O(3) quantum rotors on the square lattice with diagonals

Each site of the infinite square lattice with diagonals (both diagonals of every square are bonds) has a unit vector n with 3 components, whose squared angular momentum L² has levels l(l + 1). A site has 4 side bonds and 4 diagonal bonds.
H = ½ Σ L_i² − 3 Σ_side n_i·n_j − 3 Σ_diagonal n_i·n_j.
Bound the ground-state energy per site, e.

Bounds are rounded outwards (lower ones down, upper ones up). Gaps come from the printed bounds.

Write the coupling as −12n·γn, where the matrix γ has 1/8 on side bonds and 1/8 on diagonal bonds. Then −1 ≤ γ ≤ 1, and dropping L² gives e ≥ −12. Next give each bond the share |γ_ij| of its ends' kinetic energy. Its ground state is rotation invariant, and there it is |γ_ij| times the pendulum L² − 24 cos θ, with cos θ = n_i·n_j, which is tridiagonal on the zonal harmonics C_l, since cos θ C_l = ((l + 1)C_(l+1) + l C_(l−1))/(2l + 1). Its off-diagonal entries are negative, so putting any positive numbers in place of the C_l bounds it by the least ratio of a row's value to its C_l. Successive ratios C_l/C_(l−1) = 0.733, 0.542, 0.407, 0.311, 0.246, 0.238, 1, 1, … give at least −17.6. The shares add up to ½ per site, so e ≥ −8.800.

Completing a square gives L_i² ≥ div F_i − F_i² for any tangent field F_i. For a matrix B = b(γ), let F_i be the part of (Bn)_i tangent to the sphere, and s = n_i·(Bn)_i. Then L_i² ≥ 2(B_ii − s) + s² − (Bn)_i², and s² − 2s ≥ −1. What is left of H is a quadratic form in unit vectors, which its extreme eigenvalue bounds, so
e ≥ tr b − 1/2 − ½ max(b² + 24γ),
with the trace taken per site and the maximum over −1 ≤ γ ≤ 1. Closed walks, with steps u = 1/8 and v = 1/8, give tr γ² = 4u² + 4v² = 1/8, tr γ³ = 24u²v = 3/64, tr γ⁴ = 36u⁴ + 144u²v² + 36v⁴ = 27/512, tr γ⁵ = 480u⁴v + 720u²v³ = 75/2048 and tr γ⁶ = 400u⁶ + 4440u⁴v² + 3600u²v⁴ + 400v⁶ ≈ 0.0337, while tr γ = 0.
b = 3.75 − 3.2γ has tr b = 3.75 and b² + 24γ = 14.0625 + 10.24γ² ≤ 24.303, so e ≥ −8.902.
b = 4.88 − 2.79γ − 1.94γ² has tr b = 4.6375 and b² + 24γ = 23.8144 − 3.2304γ − 11.1503γ² + 10.8252γ³ + 3.7636γ⁴ ≤ 24.024, so e ≥ −7.875.
b = 4.9 − 2.52γ − 1.37γ² − 0.88γ³ has tr b = 4.6875 and b² + 24γ = 24.01 − 0.696γ − 7.0756γ² − 1.7192γ³ + 6.3121γ⁴ + 2.4112γ⁵ + 0.7744γ⁶ ≤ 24.028, so e ≥ −7.827.
The spherical model's b = √(24 − 24γ) has tr b ≥ 4.7779 by Gauss quadrature, so e ≥ −7.723, which is the spin-wave energy less 1/2.

From above, independent rotors with |ψ|² = exp(κ cos θ) have ⟨cos θ⟩ = m(κ) = coth κ − 1/κ and energy ¼κm − 12m². At κ = 9.2, m = 0.891304 and e ≤ −7.483.

The table collects the lower bounds, by the degree of b. Gaps to −7.483 are relative to the best trial state's zero-point energy, −7.483 + 12 = 4.517.
method | e ≥ | gap | seconds
single bonds | −8.800 | 29% | –
degree 1 | −8.902 | 31% | 0.005
degree 2 | −7.875 | 8.7% | 0.02
degree 3 | −7.827 | 7.6% | 0.02
degree 5 | −7.753 | 6.0% | 0.02
degree 8 | −7.730 | 5.5% | 0.1
square root | −7.723 | 5.3% | 0.1
So −7.723 ≤ e ≤ −7.483. Second-order perturbation theory gives −(2 × 9 + 2 × 9)/6 ≈ −6.000, above a trial state. Spin waves give −12 + 4.778 ≈ −7.22, above a trial state.

With the coupling scaled, and the better lower bound's gap relative to the size of the upper bound:
factor | e ≥ (bonds) | e ≥ (square root) | e ≤ | state | gap
1/8 | −0.548 | −0.311 | −0.181 | product | 72%
1/4 | −1.531 | −1.112 | −0.943 | product | 18%
1/2 | −3.811 | −3.122 | −2.921 | product | 6.9%
2 | −19.368 | −17.743 | −17.449 | product | 1.7%
4 | −41.40 | −38.95 | −38.58 | product | 0.96%
16 | −178.48 | −173.39 | −172.78 | product | 0.35%